Building the Kantorovich potential of five electrons on 13 sites of a body-centred cubic lattice

A finite lattice model has five electrons, at most one per site. With coordinates in units of 1/√3, the sites are A (0,0,0), B (2,0,0), C (4,0,0), D (0,2,0), E (2,2,0), F (1,1,1), G (3,1,1), H (2,0,2), J (4,0,2), K (4,2,2), L (1,1,3), M (3,1,3), P (2,2,4). The softened Coulomb pair energy 180/(r + 1) is rounded to w = 90, 84, 68, 62, 60, 54, 51, 50, 47 at squared distances r² = 1, 4/3, 8/3, 11/3, 4, 16/3, 19/3, 20/3, 8. The mean occupations are ρ = A 0.2, B 0.5, C 0.2, D 0.2, E 0.4, F 0.6, G 0.7, H 0.7, J 0.3, K 0.3, L 0.4, M 0.4, P 0.1. A plan is a mixture of configurations (lists of occupied sites) with these means, and V is the least mean repulsion of any plan. No quantum state with these occupations has less.

The pair energies are
   B  C  D  E  F  G  H  J  K  L  M  P
A 84 54 84 68 90 62 68 50 47 62 51 47
B    84 68 84 90 90 84 68 60 62 62 50
C       50 68 62 90 68 84 68 51 62 47
D          84 90 62 60 47 50 62 51 50
E             90 90 68 60 68 62 62 54
F                84 90 62 62 84 68 62
G                   90 90 90 68 84 62
H                      84 68 90 90 68
J                         84 62 90 60
K                            62 90 68
L                               84 90
M                                  90

Given any potential u on the sites, call a configuration's repulsion minus its sum of u its net energy. If c is the lowest of the 1287 net energies, averaging gives V ≥ c + Σ u_i ρ_i. Start from the Hartree potential Σ_{j≠i} w_ij ρ_j, rounded: u = A 321, B 350, C 333, D 313, E 344, F 355, G 358, H 350, J 345, K 331, L 332, M 348, P 314. The lowest is ACEJP, with c = 592 − 321 − 333 − 344 − 345 − 314 = −1065, so V ≥ −1065 + 1720.8 = 655.8.

If every lowest configuration has at most k electrons in a set S, but ρ(S) > k, raising u on S by δ gains δ(ρ(S) − k), until a fuller configuration ties. Each step scans many sets for an S with a large gain. It lists the configurations that are lowest, then one that ties with them soonest and its present net energy.
1. S = BFGHJM has ρ = 3.2 but gets 1 from ACEJP. ACFJP has 2 there, at 618 − 321 − 333 − 355 − 345 − 314 = −1050, so δ = 15. Now u = (321, 365, 333, 313, 344, 370, 373, 365, 360, 331, 332, 363, 314), c = −1080, V ≥ 688.8.
2. S = FGHL has ρ = 2.4 but gets at most 1 from ACEJP, ACFJP. AFGJP has 2 there, at 669 − 321 − 370 − 373 − 360 − 314 = −1069, so δ = 11. Now u = (321, 365, 333, 313, 344, 381, 384, 376, 360, 331, 343, 363, 314), c = −1091, V ≥ 704.2.
3. S = GHKM has ρ = 2.1 but gets at most 1 from ACFJP, AFGJP. ACEHM has 2 there, at 659 − 321 − 333 − 344 − 376 − 363 = −1078, so δ = 13. Now u = (321, 365, 333, 313, 344, 381, 397, 389, 360, 344, 343, 376, 314), c = −1104, V ≥ 718.5.
4. S = EFGHL has ρ = 2.8 but gets at most 2 from ACEHM, AFGJM, AFGJP, BDHKM. CEFHM has 3 there, at 728 − 333 − 344 − 381 − 389 − 376 = −1095, so δ = 9. Now u = (321, 365, 333, 313, 353, 390, 406, 398, 360, 344, 352, 376, 314), c = −1122, V ≥ 725.7.
5. S = BEFGHKL has ρ = 3.6 but gets at most 3 from ACEHM, AFGJM, AFGJP, CEFHM. BFJKL has 4 there, at 696 − 365 − 390 − 360 − 344 − 352 = −1115, so δ = 7. Now u = (321, 372, 333, 313, 360, 397, 413, 405, 360, 351, 359, 376, 314), c = −1143, V ≥ 729.9.
6. S = BDFGHP has ρ = 2.8 but gets 2 from BFJKL, CEFHM. BFGJL has 3 there, at 760 − 372 − 397 − 413 − 360 − 359 = −1141, so δ = 2. Now u = (321, 374, 333, 315, 360, 399, 415, 407, 360, 351, 359, 376, 316), c = −1147, V ≥ 731.5.
7. S = DEGK has ρ = 1.6 but gets 1 from BFGJL, BFGLM, BFJKL, CEFHM, CFGHP. AEGHM has 2 there, at 733 − 321 − 360 − 415 − 407 − 376 = −1146, so δ = 1. Now u = (321, 374, 333, 316, 361, 399, 416, 407, 360, 352, 359, 376, 316), c = −1148, V ≥ 732.1.
8. S = ABCDEFGHJK has ρ = 4.1 but gets at most 4 from AEGHM, AGHKL, BDGHM, BDGLM, BFGJL, BFGKL, BFGLM, BFJKL, CEFHM, CFGHP, DGHKL. AFGHK has 5 there, at 751 − 321 − 399 − 416 − 407 − 352 = −1144, so δ = 4. Now u = (325, 378, 337, 320, 365, 403, 420, 411, 364, 356, 359, 376, 316), c = −1164, V ≥ 732.5.
9. S = ABDEFHLP has ρ = 3.1 but gets 3 from AEGHM, AFGHK, AGHKL, BDGHM, BFGJL, BFGKL, BFJKL, CEFHM, CFGHP, DFGHK, DGHKL. BFHKP has 4 there, at 702 − 378 − 403 − 411 − 356 − 316 = −1162, so δ = 2. Now u = (327, 380, 337, 322, 367, 405, 420, 413, 364, 356, 361, 376, 318), c = −1170, V ≥ 732.7.
10. S = BCEGHJK has ρ = 3.1 but gets 3 from AEGHM, AFGHK, AGHKL, BDGHM, BFGJL, BFGKL, BFHKP, BFJKL, CEFHM, CFGHP, DFGHK, DGHKL. BDGHK has 4 there, at 722 − 380 − 322 − 420 − 413 − 356 = −1169, so δ = 1. Now u = (327, 381, 338, 322, 368, 405, 421, 414, 365, 357, 361, 376, 318), c = −1173, V ≥ 732.8.

The lowest configurations can now be mixed into ρ, and such a plan attains the bound:
probability | configuration | repulsion | sum of u
0.3 | BFGJL | 90 + 90 + 68 + 62 + 84 + 62 + 84 + 90 + 68 + 62 = 760 | 1933
0.2 | AEGHM | 68 + 62 + 68 + 51 + 90 + 68 + 62 + 90 + 84 + 90 = 733 | 1906
0.2 | CEFHM | 68 + 62 + 68 + 62 + 90 + 68 + 62 + 90 + 68 + 90 = 728 | 1901
0.1 | BDGHK | 68 + 90 + 84 + 60 + 62 + 60 + 50 + 90 + 90 + 68 = 722 | 1895
0.1 | BFHKP | 90 + 84 + 60 + 50 + 90 + 62 + 62 + 68 + 68 + 68 = 702 | 1875
0.1 | DGHKL | 62 + 60 + 50 + 62 + 90 + 90 + 68 + 68 + 90 + 62 = 702 | 1875
Hence V = 0.3·760 + 0.2·733 + 0.2·728 + 0.1·722 + 0.1·702 + 0.1·702 = 732.8, which is 127.52 below the mean field, Σ_{i<j} w_ij ρ_i ρ_j = 860.32. Relative to that 127.52, the gap was 60% initially, 22% after step 2, 2.3% after step 5, 0.24% after step 8 and 0.078% after step 9.

Other starting points would have given:
trial potential | u, rounded | lowest | V ≥ | gap
zero | 0, 0, 0, 0, 0, 0, 0, 0, 0, 0, 0, 0, 0 | ACDKP | 565 | 132%
the Fermi–Amaldi potential, 4/5 of Σ_{j≠i} w_ij ρ_j | 257, 280, 267, 250, 275, 284, 287, 280, 276, 265, 265, 278, 251 | ACEJP | 642.7 | 71%
the potential of ρ less the one unit of charge nearest the site (its own first) | 250, 305, 262, 242, 290, 319, 331, 323, 282, 268, 278, 294, 235 | ACEHM, CEFHM | 725.8 | 5.5%